A renormalized lower bound for a spin-½ chain with XIX, XIZ, ZIX, XZ and ZX terms

Each site n ∈ ℤ has a spin ½, with Pauli matrices Xₙ, Yₙ, Zₙ, and

H = Σₙ [−XₙXₙ₊₂ − 0.5 (XₙZₙ₊₂ + ZₙXₙ₊₂ + XₙZₙ₊₁ + ZₙXₙ₊₁)].

Bound the ground-state energy per site, e, by consistent marginals that a matrix-product tensor compresses.

Bounds are rounded outwards (lower ones down, upper ones up). Gaps come from the printed numbers.

Take the matrix-product state with A(↑) = [[20, −2], [2, 6]] and A(↓) = [[11, 4], [−4, 3]]. On the entries 11, 12, 22 of a symmetric M, its transfer map M → ΣAMAᵀ is [[521, 8, 20], [−4, 133, 0], [20, 0, 45]], with leading eigenvalue 521.76. Contracting with the left and right fixed points [[0.960, 0.010], [0.010, 0.040]] and [[0.960, −0.010], [−0.010, 0.040]] (shown rounded) gives ⟨XₙXₙ₊₂⟩ = 0.6920, ⟨XₙZₙ₊₂⟩ = 0.4585, ⟨ZₙXₙ₊₂⟩ = 0.4585, ⟨XₙZₙ₊₁⟩ = 0.4862 and ⟨ZₙXₙ₊₁⟩ = 0.4862, so e ≤ −1.6367. Bond dimension χ = 16 gives e ≤ −1.637854. The best product state found has −1.618034, which puts the correlation energy at about 0.019820. Gaps to −1.637854, in brackets below, are fractions of that.

Minimizing the energy over density matrices of a window whose left and right marginals agree gives e ≥ −1.673 on 3 sites (177%), −1.673 on 4 (177%), −1.6400 on 5 (11%), −1.6400 on 6 (11%) and −1.63806 on 7 (1.0%), the last in 3 s.

Beyond six sites, keep only ω = (1⊗W⊗1)ρ(1⊗W⊗1)ᵀ, of side 4χ², where W sends the inner spins to the product of their matrices: ↑↑ → [[396, −52], [52, 32]], ↑↓ → [[228, 74], [−2, 26]], ↓↑ → [[228, 2], [−74, 26]], ↓↓ → [[105, 56], [−56, −7]], and so on. If R and L multiply in one more spin's matrix on the right and on the left, the next length's ω′ ⪰ 0 has tr_right ω′ = (1⊗R)ω(1⊗R)ᵀ and tr_left ω′ = (L⊗1)ω(L⊗1)ᵀ. The true state meets all these conditions whatever the tensor, so each entry below is a lower bound on e. A column ends when it stalls, closes the gap or grows costly.

sites | side of ρ | the tensor above | a χ = 3 tensor with energy −1.637812 | a χ = 4 tensor with energy −1.637851
8 | 256 | −1.63830 (2.3%), 0.4 s | −1.63806 (1.0%), 1 s | −1.63806 (1.0%), 4 s
12 | 4096 | −1.63821 (1.8%), 0.6 s | −1.63796 (0.53%), 2 s | −1.637865 (0.055%), 19 s
16 | 65536 | −1.63821 (1.8%), 0.7 s | −1.63796 (0.53%), 4 s | −1.637863 (0.045%), 29 s
24 | 2²⁴ | not run | not run | −1.637863 (0.045%), 53 s

Compression leaves a gap of 0.000009 at best in this table, 23 times smaller than the 0.000206 of seven full sites. A random χ = 2 tensor gives −1.63812 (1.3%) on 12 sites, which beats the tensor above there. Altogether −1.637863 ≤ e ≤ −1.637854. The lower bound comes from the table's entry for 16 sites and χ = 4, and the upper from the state with χ = 16, by separate certificates that are not printed.

uncertified mean | optimum on 16 sites, χ = 4 | a trial state of large χ
XₙXₙ₊₂ | 0.7018 | 0.7018
XₙZₙ₊₂ | 0.4575 | 0.4574
ZₙXₙ₊₂ | 0.4575 | 0.4574
XₙZₙ₊₁ | 0.4786 | 0.4786
ZₙXₙ₊₁ | 0.4786 | 0.4786